Three spinless fermions in a double well, in one dimension

Three spinless fermions (ħ = m = 1) move in the continuum on the whole line, in the potential v(x) = −4.5 exp(−(x + 1.5)²) − 4 exp(−(x − 1.5)²). They have the Rydberg-dressed repulsion w(r) = 2/[1 + r⁶]. E is the lowest level.

Bounds, including those on v and orbital energies, are rounded outwards (lower ones down, upper ones up). Gaps come from the printed numbers.

Cutting the line at ±10 with Neumann conditions can only lower E, and v ≥ −0.001 outside. With one, two or three particles out there, their repulsion dropped and the rest bounded as below, the energy is at least −5.965 − 0.001 = −5.966, −3.199 − 2 × 0.001 = −3.201 or −3 × 0.001 = −0.003. So a lower bound for |x| < 10 holds on the whole line, up to −5.966.

Inside the cuts, orbitals 1 to 7 have energies of at least −3.199, −2.784, −1.157, −0.687, 0.005, 0.022, 0.089. Dropping w gives E ≥ −3.199 − 2.784 − 1.157 = −7.140.

A preliminary trial state gives E ≤ −6.31. Bazley's inequality w ≥ P[P(w + c)⁻¹P]⁻¹P − c holds for any projection P and shift c > 0. If P keeps the orbital products with energy under the cutoff −6.31 + 3c, all others stay at or above −6.31, and a finite matrix gives the bound. Projected singly, the pairs in the orbitals (1,2,3), even or odd under exchange, would trade means for harmonic means:
pair | number | ⟨w⟩ | 1/⟨1/(w + 0.1)⟩ − 0.1
(1,2) odd | 1 | 0.035 − 0.016 ≈ 0.019 | 0.008
(1,3) odd | 1 | 0.886 − 0.240 ≈ 0.646 | 0.147
(2,3) odd | 1 | 0.362 − 0.097 ≈ 0.265 | 0.046
First order is about −7.140 + 0.019 + 0.646 + 0.265 ≈ −6.210. The cutoff −6.01 keeps two states and gives −6.825. The best trial state's main configurations in the first eight orbitals have these uncertified weights.
orbitals | energy | in that matrix's lowest state | in the best trial state (hard-wall orbitals)
(1,2,3) | −3.199 − 2.784 − 1.157 = −7.140 | 0.9993 | 0.9430
(1,2,5) | −3.199 − 2.784 + 0.005 = −5.978 | left out | 0.0220
(1,2,7) | −3.199 − 2.784 + 0.089 = −5.894 | left out | 0.0037
(1,3,4) | −3.199 − 1.157 − 0.687 = −5.043 | left out | 0.0031
(2,3,4) | −2.784 − 1.157 − 0.687 = −4.628 | left out | 0.0025
(1,2,4) | −3.199 − 2.784 − 0.687 = −6.670 | 0.0007 | 0.0021
all others | – | under 0.0005 | 0.0236

Rayleigh–Ritz with walls at ±10 gives upper bounds, and gaps are relative to w's effect, 0.807.
c | cutoff | Neumann states | lower | upper | gap | time
0.1 | −6.01 | 2 | −6.83 | −6.21 | 77% | 30 ms
0.5 | −4.81 | 11 | −6.58 | −6.24 | 42% | 40 ms
1 | −3.31 | 40 | −6.44 | −6.28 | 20% | 40 ms
2 | −0.31 | 239 | −6.358 | −6.326 | 4.0% | 80 ms
3 | 2.69 | 713 | −6.3411 | −6.3335 | 0.94% | 0.27 s
So −6.3411 ≤ E ≤ −6.3335. Removing particles in turn leaves two particles in [−5.96498, −5.96496], costing 0.36852 to 0.37614, then one particle in [−3.19842, −3.19841], costing 2.76654 to 2.76657.

Other repulsions give:
w | E
0.2/[1 + r⁶] | [−7.04684, −7.04663]
0.5/[1 + r⁶] | [−6.9146, −6.9134]
1/[1 + r⁶] | [−6.7072, −6.7039]
3/[1 + r⁶] | [−6.068, −6.029]